Is there a bond in the 2pσ state of an electron and the charges 1.2 and 1?

An electron in ℝ³ has H = −½Δ − 1.2/r_A − 1/r_B in atomic units, with A and B fixed R apart. In ξ = (r_A+r_B)/R and η = (r_B−r_A)/R, the level that becomes 2p in the united atom, 2pσ, has axial angular momentum m = 0, no node in ξ and one node in η. With its energy E(R), does W = E + 1.2/R have a well, or dip under its limit at infinite R?

Bounds are rounded outwards (lower ones down, upper ones up), with the well's depth rounded down and distances after "good to" up. The percentage comes from the printed numbers.

1sσ and 2pσ never cross, so at large R they end at −18/25 (n = 1 on A) and −1/2 (n = 1 on B), 2pσ with parabolic numbers n₁ = 0, n₂ = 0. There W ≈ −1/2 − 81/(25R⁴) (uncertified), which attracts at long range through the induced dipole.

With E = −2p²/R², 2r_Ar_B(H−E) is the sum of X = −∂(ξ²−1)∂ + p²(ξ²−1) − 2.2Rξ on ξ > 1 and Y = −∂(1−η²)∂ + p²(1−η²) − 0.2Rη on |η| < 1. X's lowest eigenvalue α and Y's second β grow with p and cancel at the level, so 2pσ lies above a trial energy exactly when α + β > 0 there. On Laguerre and Legendre series, X and Y are diagonal plus a sum of squares. Dropping the squares beyond a cut gives exact floors under α and β, and zeroing the coefficients beyond it gives ceilings.
An uncertified scan of the curve suggests three distances, and their energies the trial value W = −0.5015, where p² = 0.6R + 0.25075R²:
R = 4, p² ≈ 6.4120: α ≥ −4.53 and β ≥ 4.62, so α + β ≥ 0.09.
R = 6, p² ≈ 12.627: α ≤ −7.000 and β ≤ 6.994, so α + β ≤ −0.006.
R = 8, p² ≈ 20.848: α ≥ −9.442 and β ≥ 9.451, so α + β ≥ 0.009.
So W is under −0.5015 at 6 but above it at 4 and 8, and has a minimum between. Shorter cuts at N Laguerre and L Legendre terms show how many that takes:
N | L | W(4) ≥ | W(6) ≤ | W(8) ≥ | well? | time
2 | 3 | −0.7017 | −0.4587 | −1.2362 | undecided | 4 ms
2 | 5 | −0.4939 | −0.5010 | −0.5484 | undecided | 4 ms
2 | 7 | −0.4884 | −0.5021 | −0.5018 | yes | 4 ms
2 | 9 | −0.4884 | −0.5021 | −0.5009 | yes | 4 ms

Closer triples narrow it. W(5.8) is at least 2.5×10⁻⁵ under W(5.6) and 5.5×10⁻⁵ under W(6). W(5.74) is at least 9.0×10⁻⁷ under W(5.72) and 8.9×10⁻⁹ under W(5.76). W(5.75) is at least 3.3×10⁻⁹ under W(5.748) and 5.5×10⁻⁹ under W(5.752). So a minimum lies within 0.002 of 5.75, where W ≤ −0.50217.

Here are more enclosures along 2pσ. The kinetic energy T, and W's slope, which the virial theorem gives as −(W+T)/R from unrounded values, are uncertified.
R | E | W + 1/2 | T | slope
3.4 | [−0.8148, −0.8147] | [0.0381, 0.0383] | 0.686 | −0.066
4.6 | [−0.75939, −0.75938] | [0.00147, 0.00149] | 0.542 | −0.0094
5.8 | [−0.70907, −0.70906] | [−0.00218, −0.00216] | 0.502 | 0.00011
7.2 | [−0.66799, −0.66798] | [−0.00133, −0.00131] | 0.497 | 0.00065
9.2 | [−0.63094, −0.63093] | [−0.00051, −0.00049] | 0.498 | 0.00023
14 | [−0.58581, −0.58580] | [−0.00010, −0.00008] | 0.500 | 2.5×10⁻⁵
20 | [−0.56003, −0.56002] | [−0.00003, −0.00002] | 0.500 | 4×10⁻⁶

To cover the gaps between these points, note that the product RE falls as R grows, with slope −T. So a floor under E at R keeps W ≥ −0.504 inwards as far as (RE + 1.2)/(−0.504):
E(20) ≥ −0.5601 gives RW ≥ −10.002, good to 19.85.
E(19.85) ≥ −0.5605 gives RW ≥ −9.925925, good to 19.7.
E(19.7) ≥ −0.561 gives RW ≥ −9.8517, good to 19.55.
E(19.55) ≥ −0.5615 gives RW ≥ −9.777325, good to 19.4.
E(19.4) ≥ −0.5619 gives RW ≥ −9.70086, good to 19.25.
E(19.25) ≥ −0.5624 gives RW ≥ −9.6262, good to 19.1.
E(19.1) ≥ −0.5629 gives RW ≥ −9.55139, good to 18.96.
E(18.96) ≥ −0.5634 gives RW ≥ −9.482064, good to 18.82.
E(18.82) ≥ −0.5638 gives RW ≥ −9.410716, good to 18.68.
E(18.68) ≥ −0.5643 gives RW ≥ −9.341124, good to 18.54.
In all, 264 steps reach 0, the shortest 0.019 long at R = 5.74. W ≥ −0.5025 takes 630 steps (2.0 s).

So the least W for R ≤ 20 is in [−0.5025, −0.50217], a gap of 15% of the depth 0.00217 that comes next. 2pσ is bound by at least 0.00217 hartree (0.059 eV) against −1/2. Multiplying both charges by t, at R/t, multiplies E by t² and the repulsion by t³, so it stays bound for t < 1 + 0.00217×5.75/1.2, which is at least 1.010.